Two electrons in a triple well, in one dimension

Two electrons (ħ = m = 1) move in the continuum on the whole line, in the potential v(x) = −4/cosh²((x + 2)/0.75) − 4/cosh²(x/0.75) − 5/cosh²((x − 2)/0.75). They have the softened Coulomb repulsion w(r) = 1/√(r² + 1). E is the lowest singlet, and E′ the lowest triplet.

Bounds, including those on v, orbital energies and Onsager's cost, are rounded outwards (lower ones down, upper ones up). Tabulated gaps and the percentage recovered come from the printed numbers.

Cutting the line at ±6 with Neumann conditions can only lower E, and v ≥ −0.001 outside. With one or two electrons out there, their repulsion dropped and the rest bounded as below, the energy is at least −3.488 − 0.001 = −3.489 or −2 × 0.001 = −0.002. So a lower bound for |x| < 6 holds on the whole line, up to −3.489.

Inside the cuts, orbitals 1 to 4 have energies of at least −3.488, −2.921, −2.519, −1.124. Dropping w gives E ≥ −2 × 3.488 = −6.976.

Onsager: w is positive definite, so the two electrons with countercharges 0.2, 0.5 and 1.2 at −2, 0 and 2 have energy ≥ 0, self-terms included. In place of their repulsion, v gains 0.2w(|x + 2|) + 0.5w(|x|) + 1.2w(|x − 2|), at a cost of ½(2 + 0.2² + 0.5² + 1.2²)w(0) + 0.7w(2) + 0.24w(4) ≤ 2.237. The new levels inside the cuts give E ≥ −2 × 2.148 − 2.237 = −6.533, recovering 58% of w's effect (about 0.770).

A preliminary trial state gives E ≤ −6.2. Bazley's inequality w ≥ P[P(w + c)⁻¹P]⁻¹P − c holds for any projection P and shift c > 0. If P keeps the orbital products with energy under the cutoff −6.2 + c, all others stay at or above −6.2, and a finite matrix gives the bound. For the orbitals (1,1) alone, ⟨w⟩ ≈ 0.826 would become 1/1.072 − 0.15 ≈ 0.783 at c = 0.15. The cutoff −6.05 keeps (1,1) and (1,2), where 1/(w + 0.15) ≈ [[1.072, −0.194], [−0.194, 1.773]]. From unrounded entries and orbital energies, H becomes [[−6.1725, 0.1041], [0.1041, −5.9821]], which gives −6.219. The best trial state's main configurations in the first eight orbitals have these uncertified weights.
orbitals | energy | in that matrix's lowest state | in the best trial state
(1,1) | −2 × 3.488 = −6.976 | 0.8374 | 0.8232
(1,2) | −3.488 − 2.921 = −6.409 | 0.1626 | 0.1672
(2,2) | −2 × 2.921 = −5.842 | left out | 0.0060
(1,3) | −3.488 − 2.519 = −6.007 | left out | 0.0014
(2,3) | −2.921 − 2.519 = −5.440 | left out | 0.0012
(1,4) | −3.488 − 1.124 = −4.612 | left out | 0.0004
all others | – | under 0.0005 | 0.0006

Rayleigh–Ritz with walls at ±6 gives upper bounds, and gaps are relative to w's effect, 0.770.
c | cutoff | Neumann states | lower | upper | gap | time
0.15 | −6.05 | 2 | −6.219 | −6.194 | 3.2% | 20 ms
2 | −4.2 | 7 | −6.2070 | −6.2042 | 0.36% | 20 ms
5 | −1.2 | 29 | −6.20615 | −6.20586 | 0.038% | 30 ms
10 | 3.8 | 92 | −6.206082 | −6.206058 | 0.0031% | 30 ms
30 | 23.8 | 335 | −6.2060774 | −6.2060753 | 0.00027% | 0.10 s
Neumann cuts at ±3 give −6.401 inside and −4.820 outside, and walls there give −6.041. Neumann cuts at ±4 give −6.208 inside and −3.585 outside, and walls there give −6.204. Altogether −6.2060774 ≤ E ≤ −6.2060753. Even without w, the enclosures of the orbital energies would leave a gap of 1.4×10⁻⁶.

The same method encloses the other state.
state | bound without w (inside the cuts) | main orbitals and weight | lower | upper | minus E
lowest triplet | −6.409 | (1,2), 93% | −6.0390774 | −6.0390749 | [0.1669979, 0.1670025]

Other repulsions give:
w | E | E′ − E
0.1/√(r² + 1) | [−6.89186, −6.89185] | [0.52420, 0.52422]
0.25/√(r² + 1) | [−6.76984, −6.76983] | [0.46048, 0.46051]
0.5/√(r² + 1) | [−6.57119, −6.57118] | [0.35577, 0.35579]
1.5/√(r² + 1) | [−5.93143, −5.93142] | [0.05547, 0.05549]